A one-dimensional cluster A₂BC with contact forces

The real line holds two bosons A of mass 4, one particle B of mass 1 and one particle C of mass 1. H = Σpᵢ²/2mᵢ + Σgᵢⱼδ(xᵢ − xⱼ) over six pairs (ħ = 1), where g(AA) = −2, g(AB) = −1, g(AC) = −2 and g(BC) = 1. Is A₂BC stable, and where is the bottom E of its spectrum?

Decimal bounds, including those on the margin of stability, are rounded outwards (lower ones down, upper ones up). Percentages come from the printed bounds.

A pair of reduced mass μ has the cusp exp(−κ|x|), with κ = −μg: κ(AA) = 2 × 2 = 4, κ(AB) = 1 × 4/5 = 4/5, κ(AC) = 2 × 4/5 = 8/5 and κ(BC) = −1 × 1/2 = −1/2. So A₂ is bound at −½ × 4 × 2 = −4, AB is bound at −½ × 4/5 × 1 = −2/5 and AC is bound at −½ × 8/5 × 2 = −8/5.

Hall–Post: the internal kinetic energy is the sum of the pairs' relative ones with weights (mᵢ + mⱼ)/10, and each weight divides that pair's energy. Dropping the BC repulsion leaves E ≥ −4/(4/5) − 2 × (2/5)/(1/2) − 2 × (8/5)/(1/2) = −13.

Barta: E is at least the least Hψ/ψ of any positive ψ. The product ψ of the six cusps cancels every δ, and decays in each gap at the rate a = Σκ of the pairs spanning it. With vᵢ = −∂ᵢ ln ψ/mᵢ, the six orderings up to reflection have
ordering | a | v | Hψ/ψ = −Σ½mv² | probability
AABC | 32/5, 24/5, 27/10 | −8/5, 2/5, 21/10, 27/10 | −128/25 − 8/25 − 441/200 − 729/200 = −1129/100 | 0.0882
AACB | 32/5, 24/5, 11/10 | −8/5, 2/5, 37/10, 11/10 | −128/25 − 8/25 − 1369/200 − 121/200 = −1289/100 | 0.2164
ABAC | 32/5, 59/10, 27/10 | −8/5, 1/2, 4/5, 27/10 | −128/25 − 1/8 − 32/25 − 729/200 = −1017/100 | 0.0717
ABCA | 32/5, 59/10, 32/5 | −8/5, 1/2, −1/2, 8/5 | −128/25 − 1/8 − 1/8 − 128/25 = −1049/100 | 0.0303
ACAB | 32/5, 59/10, 11/10 | −8/5, 1/2, 6/5, 11/10 | −128/25 − 1/8 − 72/25 − 121/200 = −873/100 | 0.1761
BAAC | 11/10, 59/10, 27/10 | −11/10, −6/5, 4/5, 27/10 | −121/200 − 72/25 − 32/25 − 729/200 = −841/100 | 0.4173
The least value, in AACB, proves E ≥ −1289/100 = −12.8900. The probabilities go as 1/Πa, and averaging with their unrounded values gives E ≤ −9.8790.

The v need not be a gradient. Squaring ∂ᵢ + mᵢvᵢ proves E ≥ −max Σ½mv² whenever the separation speeds of two neighbours, before and after their exchange, add up to at least −2g: 4 for AA, 2 for AB, 4 for AC and −2 for BC. The optimum rounds to this, with v reversed and negated in mirror images.
ordering | v | Σ½mv²
AABC | −1.55, 0.45, 2.04, 2.34 | 10.0286
AACB | −1.49, 0.51, 3.09, 0.79 | 10.0465
ABAC | −1.57, 0.37, 0.78, 2.78 | 10.07925
ABCA | −1.58, 0.55, −0.45, 1.55 | 10.0503
ACAB | −1.66, −0.05, 1.37, 1.24 | 10.03505
BAAC | −1.29, −1.23, 0.77, 3.16 | 10.03645
In BAAC, for instance, BA has 0.06 + 1.94 = 2 with ABAC, AA has 2 × 2 = 4 and AC has 2.39 + 1.61 = 4 with BACA. Hence E ≥ −10.07925.

For an upper bound, let the rate in a gap depend freely on the two groups that it separates: a = 6.3 for A–ABC, 1.1 for B–A₂C, 2.9 for C–A₂B, 4.4 for A₂–BC and 6.1 for AB–AC.
ordering | probability, rounded to sum to 1 | v | Σ½mv² | contacts Σga
AABC | 0.0932 | −1.575, 0.475, 1.5, 2.9 | 10.74 | −12.6 − 4.4 + 2.9 = −14.1
AACB | 0.2459 | −1.575, 0.475, 3.3, 1.1 | 11.46 | −12.6 − 8.8 + 1.1 = −20.3
ABAC | 0.0673 | −1.575, 0.2, 0.8, 2.9 | 10.47 | −6.3 − 6.1 − 5.8 = −18.2
ABCA | 0.0310 | −1.575, 0.2, −0.2, 1.575 | 9.963 | −6.3 + 6.1 − 12.6 = −12.8
ACAB | 0.1773 | −1.575, 0.2, 1.25, 1.1 | 8.711 | −12.6 − 12.2 − 1.1 = −25.9
BAAC | 0.3853 | −1.1, −1.25, 0.8, 2.9 | 9.215 | −1.1 − 12.2 − 5.8 = −19.1
The unrounded entries give E ≤ −9.9510, and sums of 3, 8 and 24 such functions, with identical particles told apart and then symmetrized, give −9.9655, −9.9814 and −9.9869 (1.2 s).

Against E ≤ −9.9869, relative gaps are 30% for Hall–Post, 29% for Barta and 0.55% for the unrounded v, whose bound is −10.0419 (20 ms). Dropping the BC repulsion lowers that to −10.882. Uncertified, the optimum's multipliers (and the trial state) give probability 0.348 (0.366) to BAAC, 0.285 (0.259) to AACB and 0.165 (0.175) to ACAB, the trial state's three likeliest orderings, while ⟨δ⟩ is 4.46 (4.47) for AA, 1.08 (1.08) for AB, 2.41 (2.39) for AC and 0.64 (0.71) for BC.

The same bound on the fragments gives thresholds of at least −9.3540 for B + A₂C, at least −5.4866 for C + A₂B, −4 for A₂ + BC, −2 for AB + AC and at least −1.6745 for A + ABC. So A₂BC is stable, by at least 0.6329, or about 6.3% of |E|.